Weighted cluster bounds for the extended Hubbard model on the ruby lattice at n = 1

Spin-½ electrons move on an infinite two-dimensional lattice with sites A, B, C, D, E and F in each cell. Each cell's bonds, with the far end's cell offset in brackets, are of two types:
  α: A–B, A–F, B–C, C–D, D–E, E–F
  β: A–C(1,0), F–D(1,0), A–E(0,1), B–D(0,1), E–C(1,−1), F–B(1,−1)
Each site has four bonds.

  H = Σ_bonds [−t T_ij + V q_i q_j] + Σ_sites (U/2) q_i²,

with T_ij = Σ_σ (c†_iσ c_jσ + h.c.) and q_i = n_i − 1. Here t = 1, V = 1.5 and U = 8. There is n = 1 electron per site, and e is the ground-state energy per site. How well do clusters of 2 to 8 sites bound e from below?

Bounds are rounded outwards (lower ones down, upper ones up), and levels are rounded down unless marked “about”. Unless stated otherwise, gaps and percentages come from the printed numbers.

Single bonds. Sharing each site's terms equally among its bonds writes H as a sum of two-site operators h.
  α, 6 per cell: h = −T_12 + 1.5 q_1 q_2 + (q_1² + q_2²). Its covalent and even ionic singlets form [[0, −2], [−2, 0.5]]. With N = 0 to 4 electrons the lowest levels are 3.5, 0, 0.25 − 0.25√65 ≥ −1.7656, 0 and 3.5.
  β, 6 per cell: the same h as α.
The minima add, so e ≥ [6 × (−1.7656) + 6 × (−1.7656)]/6 = −3.5312.

Upper bounds come from trial states. Uncorrelated sites, filled at random so as to minimize just the on-site terms, have energy 0. A Hartree–Fock state in a doubled cell (local spins up to 0.44, hardly any net spin) gives e ≤ −0.4786. Separate strips holding 11/12 of the bonds, in matrix-product states of bond dimension 120, give e ≤ −0.5046. A gap is the distance from a lower bound to −0.5046, relative to the energy 0.5046 gained over the uncorrelated sites.

Anderson's clusters. Averaging a ground state over the lattice's symmetries keeps its energy and gives equivalent terms equal means. All sites are equivalent. So if a cluster operator h has the same total coefficient, for each type of term, as one cell of H − μ Σ q_i, then 6e = ⟨h⟩, which is at least the lowest level λ of h over all sectors of particle number and Sᶻ. Each bound has its own best μ, and a cluster's means refer to a mixture of the lowest states of h with the right density. The table gives the lower bound on e when each total is shared equally, and when the shares are optimized. Sites are named by position, so B10 is site B of cell (1,0).
row | sites | shape | bonds | largest sector | equal weights | optimized | gap | seconds
(a) | A00 B00 D01 | path | 1α 1β | 9 | −2.1042 | −1.8503 | 267% | <0.1
(b) | A00 B00 D01 E01 | 4-ring | 2α 2β | 36 | −1.2811 | −1.2811 | 154% | <0.1
(c) | A00 B00 E01 C10 | triangle, one dangling site | 1α 3β | 36 | −2.1069 | −1.4104 | 180% | 0.2
(d) | A00 B00 D01 E01 C10 | triangle, 4-ring | 2α 4β | 100 | −1.4379 | −1.1904 | 136% | 0.2
(e) | A00 B00 F00 E01 C10 | triangle, two dangling sites | 2α 3β | 100 | −1.3862 | −0.9002 | 78% | 0.2
(f) | A01 F01 E02 B10 C11 D11 | two triangles, 4-ring | 2α 6β | 400 | −1.6079 | −1.1876 | 135% | 0.4
(g) | A00 B00 F00 D01 E01 C10 | triangle, 4-ring, one dangling site | 3α 4β | 400 | −1.1602 | −0.8686 | 72% | 1
(h) | A00 B00 F00 D01 E01 C10 D10 | triangle, two 4-rings | 4α 5β | 1225 | −1.0127 | −0.8234 | 63% | 2
(i) | A00 B00 F00 D01 E01 F01 C10 | triangle, 4-ring, two dangling sites | 4α 4β | 1225 | −1.1389 | −0.8229 | 63% | 2
(j) | A01 B01 E01 F01 E02 B10 C11 D11 | two triangles, 4-ring, two dangling sites | 4α 6β | 4900 | −1.1491 | −0.7920 | 57% | 13
With equal weights (c), (d), (e), (f) and (j) each lose to some smaller cluster. Optimized, (e) with 5 sites beats every equal-weight row. At equal size, optimized (e) beats (d), (g) beats (f) and (i) beats (h) despite having fewer bonds.

Number the sites as listed, from 1. Row (a) has bonds α 12, β 23. Its optimized weights, at μ = 0, round to
  h = −6 T_12 − 6 T_23 + 1.63 q_1² + 20.74 q_2² + 1.63 q_3² + 9 q_1 q_2 + 9 q_2 q_3.
With 0, 1, 2, … electrons the lowest levels are about 42.00, 0.90, −11.102, −11.101, −11.102, 0.90, 42.00. The proved minimum gives e ≥ −11.1023/6 ≥ −1.8504. A separate certificate, not shown, has less rounded coefficients, and its own minimum over all particle numbers gives −1.8503.

Row (e) has bonds α 12 13, β 14 15 45. Its optimized weights, at μ = 0.1, round to
  h = −6(T_12 + T_13)/2 − 5.34(T_14 + T_15)/2 − 0.66 T_45 + 19.67 q_1² + 2.38(q_2² + q_3²)/2 + 1.95(q_4² + q_5²)/2 + 9(q_1 q_2 + q_1 q_3)/2 + 9.5(q_1 q_4 + q_1 q_5)/2 − 0.5 q_4 q_5 − 0.16 q_1 + 0.54(q_2 + q_3)/2 − 0.98(q_4 + q_5)/2.
The levels are about 42.60, 3.31, −5.02, −4.99, −5.399, −5.403, −5.378, −5.399, −5.401, 2.44, 41.40. The proved minimum gives e ≥ −5.4033/6 ≥ −0.9006. A separate certificate with less rounded coefficients gives −0.9002.

Row (g) has bonds α 12 13 45, β 15 16 24 56. Its optimized weights, at μ = 0.04, round to
  h = −2.9 T_12 − 1.98 T_13 − 1.12 T_45 − 2.62 T_15 − 1.93 T_16 − 0.75 T_24 − 0.7 T_56 + 16.65 q_1² + 1.64 q_2² + 1.23 q_3² + q_4² + 2.67 q_5² + 0.81 q_6² + 4.4 q_1 q_2 + 5.83 q_1 q_3 − 1.23 q_4 q_5 + 4.99 q_1 q_5 + 5.3 q_1 q_6 − 1.03 q_2 q_4 − 0.26 q_5 q_6 − 0.14 q_1 + 0.22 q_2 + 0.01 q_3 + 0.14 q_4 − 0.27 q_5 − 0.2 q_6.
The levels are about 42.24, 4.21, −5.212, −4.95, −4.82, −5.01, −5.216, −5.207, −5.08, −4.94, −4.94, 4.02, 41.76. The proved minimum gives e ≥ −5.2157/6 ≥ −0.8693. A separate certificate with less rounded coefficients gives −0.8686.

Row (i) has bonds α 12 13 45 56, β 15 17 24 57. In its certificate, at μ = −0.12, h is the sum over rows of the coefficient times the average of the operators.
operators | equal share | mean at equal shares (uncertified) | optimized coefficient, rounded
T_ij on α bonds, total −6:
  T_12, T_45 | 1/2 | 0.58 | −3.92
  T_13, T_56 | 1/2 | 1.22 | −2.08
T_ij on β bonds, total −6:
  T_15 | 1/4 | 0.39 | −2.83
  T_17, T_57 | 1/2 | 0.86 | −2.55
  T_24 | 1/4 | 1.42 | −0.62
q_i², total 24:
  q_1², q_5² | 2/7 | 0.31 | 19.45
  q_2², q_4² | 2/7 | 0.25 | 2.86
  q_3², q_6² | 2/7 | 0.17 | 0.7
  q_7² | 1/7 | 0.20 | 0.99
q_i q_j on α bonds, total 9:
  q_1 q_2, q_4 q_5 | 1/2 | −0.06 | 2.94
  q_1 q_3, q_5 q_6 | 1/2 | −0.14 | 6.06
q_i q_j on β bonds, total 9:
  q_1 q_5 | 1/4 | −0.04 | 3.17
  q_1 q_7, q_5 q_7 | 1/2 | −0.09 | 5.87
  q_2 q_4 | 1/4 | −0.17 | −0.04
q_i, total 0.72:
  q_1, q_5 | 2/7 | −0.01 | −0.18
  q_2, q_4 | 2/7 | 0.01 | 0.76
  q_3, q_6 | 2/7 | 0.01 | 0.24
  q_7 | 1/7 | −0.02 | −0.1
The levels are about 41.28, 17.60, 0.77, −2.52, −4.27, −4.81, −4.88, −4.937, −4.77, −4.28, −3.59, −0.86, 2.86, 19.40, 42.72. The proved minimum gives e ≥ −4.9371/6 ≥ −0.8229. Equal weights let ⟨T_24⟩ exceed ⟨T_15⟩ by 1.03, and the optimum brings both to about 0.61.

Reweighting (i) gains 0.3160, or 50% of its gap at equal weights. By the unrounded bounds of separate runs, reweighting only q_i² gives 30% of that gain, only T_ij gives 28%, only q_i q_j gives 14% and only q_i gives 1%. Reweighting all but q_i² gives 30%, all but T_ij gives 75%, all but q_i q_j gives 98% and all but q_i gives 99%.

The gap 0.3183 of (i) splits among the terms of H by the difference of their uncertified means:
term | coefficient per site | mean in the bound | in the best trial state | part of the gap
T_ij on α bonds | −1 | 0.9036 | 0.4831 | 0.4205
T_ij on β bonds | −1 | 0.6137 | 0.4159 | 0.1978
q_i² | 4 | 0.2175 | 0.1193 | −0.3928
q_i q_j on α bonds | 1.5 | −0.0727 | −0.0296 | 0.0647
q_i q_j on β bonds | 1.5 | −0.0444 | −0.0257 | 0.0281

Result: −0.7920 ≤ e ≤ −0.5046, a gap of 57%. The lower bound comes from row (j), by a separate certificate that is not shown. The best mean-field energy found, −0.4786, is too high by 0.0260 to 0.3134.